Is there a bond in the 2pσu state of an electron and the charges 0.5 and 0.5?

An electron in ℝ³ has H = −½Δ − 0.5/r_A − 0.5/r_B in atomic units, with A and B fixed R apart. In ξ = (r_A+r_B)/R and η = (r_B−r_A)/R, the level that becomes 2p in the united atom, 2pσu, has axial angular momentum m = 0, no node in ξ and one node in η. With its energy E(R), does W = E + 0.25/R have a well, or dip under its limit at infinite R?

Bounds are rounded outwards (lower ones down, upper ones up), with the well's depth and R²E rounded down, distances after "good to" up, and chords' coefficients to the nearest. The percentage comes from the printed numbers.

At large R, 2pσu becomes the antisymmetric pair of n = 1 parabolic states with n₁ = 0, n₂ = 0, at −1/8. There W ≈ −1/8 − 1/(4R) (uncertified), which attracts at long range through the charges 0.5 and −0.5 of the fragments.

With E = −2p²/R², 2r_Ar_B(H−E) is the sum of X = −∂(ξ²−1)∂ + p²(ξ²−1) − Rξ on ξ > 1 and Y = −∂(1−η²)∂ + p²(1−η²) on |η| < 1. X's lowest eigenvalue α and Y's second β grow with p and cancel at the level, so 2pσu lies above a trial energy exactly when α + β > 0 there. On Laguerre and Legendre series, X and Y are diagonal plus a sum of squares. Dropping the squares beyond a cut gives exact floors under α and β, and zeroing the coefficients beyond it gives ceilings.
An uncertified scan of the curve suggests three distances, and their energies the trial value W = −0.144, where p² = 0.125R + 0.072R²:
R = 8, p² ≈ 5.6080: α ≥ −4.00 and β ≥ 4.04, so α + β ≥ 0.04.
R = 10, p² ≈ 8.4500: α ≤ −4.948 and β ≤ 4.937, so α + β ≤ −0.011.
R = 12, p² ≈ 11.868: α ≥ −5.891 and β ≥ 5.913, so α + β ≥ 0.022.
So W is under −0.144 at 10 but above it at 8 and 12, and has a minimum between. Shorter cuts at N Laguerre and L Legendre terms of the right parity show how many that takes:
N | L | W(8) ≥ | W(10) ≤ | W(12) ≥ | well? | time
2 | 2 | −0.14392 | −0.14416 | −0.15108 | undecided | 4 ms
2 | 3 | −0.14266 | −0.14432 | −0.14356 | yes | 3 ms
2 | 4 | −0.14265 | −0.14432 | −0.14350 | yes | 3 ms

Closer triples narrow it. W(10) is at least 9.9×10⁻⁶ under W(9.8) and 1.3×10⁻⁵ under W(10.2). W(9.98) is at least 1.4×10⁻⁷ under W(9.96) and 8.4×10⁻⁸ under W(10). So a minimum lies within 0.02 of 9.98, where W ≤ −0.14432.

Here are more enclosures along 2pσu. The kinetic energy T, and W's slope, which the virial theorem gives as −(W+T)/R from unrounded values, are uncertified.
R | E | W + 1/8 | T | slope
6 | [−0.1754, −0.1753] | [−0.0088, −0.0086] | 0.181 | −0.0079
8 | [−0.1739, −0.1738] | [−0.0177, −0.0175] | 0.159 | −0.0021
10 | [−0.1694, −0.1693] | [−0.0194, −0.0193] | 0.144 | 1×10⁻⁵
12 | [−0.1644, −0.1643] | [−0.0186, −0.0184] | 0.135 | 0.00068
16 | [−0.1560, −0.1559] | [−0.0154, −0.0152] | 0.128 | 0.00080
25 | [−0.1451, −0.1450] | [−0.0101, −0.0100] | 0.125 | 0.00040
30 | [−0.1417, −0.1416] | [−0.0084, −0.0082] | 0.125 | 0.00028

To cover the gaps between these points, note that the product RE falls as R grows, with slope −T. So a floor under E at R keeps W ≥ −0.16 inwards as far as (RE + 0.25)/(−0.16):
E(30) ≥ −0.142 gives RW ≥ −4.01, good to 25.1.
E(25.1) ≥ −0.145 gives RW ≥ −3.3895, good to 21.2.
E(21.2) ≥ −0.149 gives RW ≥ −2.9088, good to 18.2.
E(18.2) ≥ −0.153 gives RW ≥ −2.5346, good to 15.9.
E(15.9) ≥ −0.157 gives RW ≥ −2.2463, good to 14.1.
E(14.1) ≥ −0.16 gives RW ≥ −2.006, good to 12.6.
E(12.6) ≥ −0.163 gives RW ≥ −1.8038, good to 11.3.
E(11.3) ≥ −0.167 gives RW ≥ −1.6371, good to 10.3.
E(10.3) ≥ −0.169 gives RW ≥ −1.4907, good to 9.32.
E(9.32) ≥ −0.172 gives RW ≥ −1.35304, good to 8.46.
In all, 18 steps reach 0, the shortest 0.85 long at R = 7.59. W ≥ −0.148 takes 42 steps (80 ms). W ≥ −0.1448 takes 125 steps (0.2 s).

As the lowest level of its symmetry, 2pσu also has a concave R²E, since in lengths scaled by R it is the minimum of expectation values that are linear in R. So its chords are floors. W ≥ −0.148 takes 9 chords, among them (coefficients rounded)
2 to 5: R²E from −0.565 to −4.326, so W ≥ 1.94233/R² − 1.00367/R ≥ −0.1297
5 to 7: R²E from −4.326 to −8.59, so W ≥ 6.334/R² − 1.882/R ≥ −0.1398
7 to 10: R²E from −8.59 to −16.94, so W ≥ 10.8933/R² − 2.53333/R ≥ −0.1473
10 to 12: R²E from −16.94 to −23.67, so W ≥ 16.71/R² − 3.115/R ≥ −0.1452
12 to 15: R²E from −23.67 to −35.5, so W ≥ 23.65/R² − 3.69333/R ≥ −0.1442
The closer floor −0.14437 takes 16 chords.

So the least W for R ≤ 30 is in [−0.14437, −0.14432], a gap of 0.26% of the depth 0.0193 that comes next. 2pσu is bound by at least 0.0193 hartree (0.52 eV) against −1/8. Multiplying both charges by t, at R/t, multiplies E by t² and the repulsion by t³, so it stays bound for t < 1 + 0.0193×9.98/0.25, which is at least 1.77.